Casimir bounds for a Heisenberg magnet on a graph of nine sites and 16 bonds

Site i has spin sᵢ and spin vector Sᵢ (ħ = 1). Enclose the lowest eigenvalue E₀ of
  (a) H = S₁·S₂ + S₁·S₃ + S₂·S₃ + S₂·S₄ + S₂·S₅ + S₃·S₅ + S₃·S₆ + S₄·S₅ + S₄·S₇ + S₅·S₆ + S₅·S₇ + S₅·S₈ + S₆·S₈ + S₇·S₈ + S₇·S₉ + S₈·S₉, with all spins 1/2
  (b) H = 2S₁·S₂ + 2S₁·S₃ + S₂·S₃ + S₂·S₄ + S₂·S₅ + S₃·S₅ + S₃·S₆ + 3S₄·S₅ + S₄·S₇ + 3S₅·S₆ + S₅·S₇ + S₅·S₈ + S₆·S₈ + S₇·S₈ + 2S₇·S₉ + 2S₈·S₉, with spin 3/2 on sites 1, 2, 3, 4, 6, 7, 8 and 9; 1/2 on site 5

Bounds are rounded outwards (lower ones down, upper ones up). Percentages come from the rounded numbers as printed.

(a) Giving each term its own lowest eigenvalue, E₀ ≥ −12. Larger blocks can do better, and the addition of angular momenta solves some of them.

If the spins of two groups of sites add up to p ≥ q, the scalar product of their spin vectors is at least −q(p + 1). Allowing stars (a site with some of its neighbours), write H as the sum of the left sides in
  (1/2)S₁·(S₂ + S₃) ≥ −(1/2)·(1/2)·2 = −1/2
  (1/2)S₂·(S₁ + S₃ + S₄ + S₅) ≥ −(1/2)·(1/2)·3 = −3/4
  (1/2)S₃·(S₁ + S₂ + S₅ + S₆) ≥ −3/4
  (1/2)S₄·(S₂ + S₅ + S₇) ≥ −(1/2)·(1/2)·(5/2) = −5/8
  (1/2)S₅·(S₂ + S₃ + S₄ + S₆ + S₇ + S₈) ≥ −(1/2)·(1/2)·4 = −1
  (1/2)S₆·(S₃ + S₅ + S₈) ≥ −5/8
  (1/2)S₇·(S₄ + S₅ + S₈ + S₉) ≥ −3/4
  (1/2)S₈·(S₅ + S₆ + S₇ + S₉) ≥ −3/4
  (1/2)S₉·(S₇ + S₈) ≥ −1/2
The shared terms add up: 1/2 + 1/2 = 1 for S₁·S₂, S₁·S₃, S₂·S₃, S₂·S₄, S₂·S₅, S₃·S₅, S₃·S₆, S₄·S₅, S₄·S₇, S₅·S₆, S₅·S₇, S₅·S₈, S₆·S₈, S₇·S₈, S₇·S₉, S₈·S₉. So E₀ ≥ −25/4 = −6.25.

Over all pairs of a group with total spin S, Σ Sᵢ·Sⱼ = [S(S+1) − Σ sᵢ(sᵢ+1)]/2. Allowing fully connected groups, write H as the sum of the left sides in
  (1/2)S₄·(S₂ + S₇) ≥ −1/2
  (1/2)S₅·(S₂ + S₃ + S₇ + S₈) ≥ −3/4
  (1/2)S₆·(S₃ + S₈) ≥ −1/2
  S₁·S₂ + S₁·S₃ + S₂·S₃ ≥ (3/4 − 3·(3/4))/2 = −3/4
  (1/2)[S₂·S₄ + S₂·S₅ + S₄·S₅] ≥ (1/2)(3/4 − 3·(3/4))/2 = −3/8
  (1/2)[S₃·S₅ + S₃·S₆ + S₅·S₆] ≥ −3/8
  (1/2)[S₄·S₅ + S₄·S₇ + S₅·S₇] ≥ −3/8
  (1/2)[S₅·S₆ + S₅·S₈ + S₆·S₈] ≥ −3/8
  S₇·S₈ + S₇·S₉ + S₈·S₉ ≥ −3/4
Here 1/2 + 1/2 = 1 for S₂·S₄, S₄·S₇, S₂·S₅, S₃·S₅, S₅·S₇, S₅·S₈, S₃·S₆, S₆·S₈, S₄·S₅, S₅·S₆. So E₀ ≥ −19/4 = −4.75. Allowing bipartite blocks (two groups with every bond between them) gains nothing.

For an upper bound, take a − b − c + d, where a = (1,2)(3,5)(4,7)(8,9), b = (1,2)(3,6)(4,7)(5,8), c = (1,3)(2,5)(4,7)(6,8), d = (1,3)(2,4)(5,7)(8,9) are products of singlets (↑↓ − ↓↑)/√2, with the free spin up. Between two of them, Sᵢ·Sⱼ is −3/4 or 3/4 times the overlap if their bonds link i to j in an odd or even number of steps, and otherwise 0. So
  ⟨a|H|a⟩ = (3/4)(−1 − 1 − 1 − 1) = −3
  ⟨a|b⟩ = −1/4, ⟨a|H|b⟩ = (−3/16)(−1 − 1 − 1 − 1 + 1 − 1 − 1 − 1) = 9/8
  ⟨a|c⟩ = −1/4, ⟨a|H|c⟩ = (−3/16)(−1 − 1 + 1 − 1 − 1 − 1 − 1 − 1) = 9/8
  ⟨a|d⟩ = 1/4, ⟨a|H|d⟩ = (3/16)(−1 − 1 + 1 − 1 − 1 − 1 + 1 − 1 − 1 − 1) = −9/8
  ⟨b|H|b⟩ = (3/4)(−1 − 1 − 1 − 1) = −3
  ⟨b|c⟩ = 1/4, ⟨b|H|c⟩ = (3/16)(−1 − 1 + 1 − 1 − 1 − 1 − 1 + 1 − 1 − 1) = −9/8
  ⟨b|d⟩ = −1/16, ⟨b|H|d⟩ = (−3/64)(−1 − 1 + 1 − 1 − 1 − 1 − 1 + 1 − 1 + 1 − 1 − 1 − 1 + 1 − 1 − 1) = 3/8
  ⟨c|H|c⟩ = (3/4)(−1 − 1 − 1 − 1) = −3
  ⟨c|d⟩ = −1/4, ⟨c|H|d⟩ = (−3/16)(−1 − 1 − 1 + 1 − 1 − 1 − 1 − 1) = 9/8
  ⟨d|H|d⟩ = (3/4)(−1 − 1 − 1 − 1) = −3
and ⟨H⟩ = [−3 − 2·(9/8) − 2·(9/8) + 2·(−9/8) − 3 + 2·(−9/8) − 2·(3/8) − 3 − 2·(9/8) − 3]/[1 − 2·(−1/4) − 2·(−1/4) + 2·(1/4) + 1 + 2·(1/4) − 2·(−1/16) + 1 − 2·(−1/4) + 1] = −192/53 ≤ −3.6226.

Hence −4.75 ≤ E₀ ≤ −3.6226, a gap of 31% of the trial energy's depth below the spectrum's mean (at 0). Numerically (uncertified) E₀ ≈ −4.0564, so the lower bound has 62% of the slack.

(b) Term by term, E₀ ≥ −65.

Allowing stars, write H as the sum of the left sides in
  (3/2)S₁·(S₂ + S₃) ≥ −(3/2)·(3/2)·4 = −9
  (1/2)S₂·(S₁ + S₃ + S₄) ≥ −(1/2)·(3/2)·(11/2) = −33/8
  (1/2)S₃·(S₁ + S₂ + S₆) ≥ −33/8
  (1/2)S₄·(S₂ + S₅ + S₇) ≥ −(1/2)·(3/2)·(9/2) = −27/8
  (3/2)S₅·(S₄ + S₆) ≥ −(3/2)·(1/2)·4 = −3
  S₅·(S₂ + S₃ + S₄ + S₆ + S₇ + S₈) ≥ −(1/2)·10 = −5
  (1/2)S₆·(S₃ + S₅ + S₈) ≥ −27/8
  (1/2)S₇·(S₄ + S₈ + S₉) ≥ −33/8
  (1/2)S₈·(S₆ + S₇ + S₉) ≥ −33/8
  (3/2)S₉·(S₇ + S₈) ≥ −9
Here 3/2 + 1/2 = 2 for S₁·S₂, S₁·S₃; 1/2 + 1/2 = 1 for S₂·S₃, S₂·S₄, S₃·S₆, S₄·S₇, S₆·S₈, S₇·S₈; 1/2 + 3/2 + 1 = 3 for S₄·S₅; 3/2 + 1 + 1/2 = 3 for S₅·S₆; 1/2 + 3/2 = 2 for S₇·S₉, S₈·S₉. So E₀ ≥ −197/4 = −49.25.

Allowing fully connected groups, write H as the sum of the left sides in
  S₁·(S₂ + S₃) ≥ −(3/2)·4 = −6
  S₅·(S₄ + S₆) ≥ −(1/2)·4 = −2
  S₉·(S₇ + S₈) ≥ −6
  S₁·S₂ + S₁·S₃ + S₂·S₃ ≥ (3/4 − 3·(15/4))/2 = −21/4
  S₂·S₄ + S₂·S₅ + S₄·S₅ ≥ (3/4 − 2·(15/4) − 3/4)/2 = −15/4
  S₃·S₅ + S₃·S₆ + S₅·S₆ ≥ −15/4
  S₄·S₅ + S₄·S₇ + S₅·S₇ ≥ −15/4
  S₅·S₆ + S₅·S₈ + S₆·S₈ ≥ (3/4 − 3/4 − 2·(15/4))/2 = −15/4
  S₇·S₈ + S₇·S₉ + S₈·S₉ ≥ −21/4
Here 1 + 1 = 2 for S₁·S₂, S₁·S₃, S₇·S₉, S₈·S₉; 1 + 1 + 1 = 3 for S₄·S₅, S₅·S₆. So E₀ ≥ −79/2 = −39.5. Allowing bipartite blocks gains nothing.

For an upper bound, take the state with
  S₁ and S₂ + S₃ (spin 3) coupled to spin 3/2 up, with scalar product −6 and ⟨S₁ᶻ⟩ = −9/10, ⟨S₂ᶻ⟩ = ⟨S₃ᶻ⟩ = 6/5
  S₄ + S₆ (spin 3) and S₅ coupled to spin 5/2 down, with scalar product −2 and ⟨S₄ᶻ⟩ = ⟨S₆ᶻ⟩ = −10/7, ⟨S₅ᶻ⟩ = 5/14
  S₉ and S₇ + S₈ (spin 3) coupled to spin 3/2 up, with scalar product −6 and ⟨S₇ᶻ⟩ = ⟨S₈ᶻ⟩ = 6/5, ⟨S₉ᶻ⟩ = −9/10
In a group of sites at its largest spin p, Sᵢ acts as sᵢ/p times the group's spin, and an inner bond gives sᵢsⱼ. The moments follow from a rule: if spins p and q are coupled to total spin S with Sᶻ = S, the first has the mean z component [S(S+1) + p(p+1) − q(q+1)]/(2S + 2). A bond between separate factors of the state gives ⟨Sᵢᶻ⟩⟨Sⱼᶻ⟩. This gives ⟨H⟩ = 2·(−3) + 2·(−3) + 9/4 + (6/5)·(−10/7) + (6/5)·(5/14) + (6/5)·(5/14) + (6/5)·(−10/7) + 3·(−1) + (−10/7)·(6/5) + 3·(−1) + (5/14)·(6/5) + (5/14)·(6/5) + (−10/7)·(6/5) + 9/4 + 2·(−3) + 2·(−3) = −429/14 ≤ −30.6428.

Hence −39.5 ≤ E₀ ≤ −30.6428, a gap of 29% of the trial energy's depth below the spectrum's mean (at 0).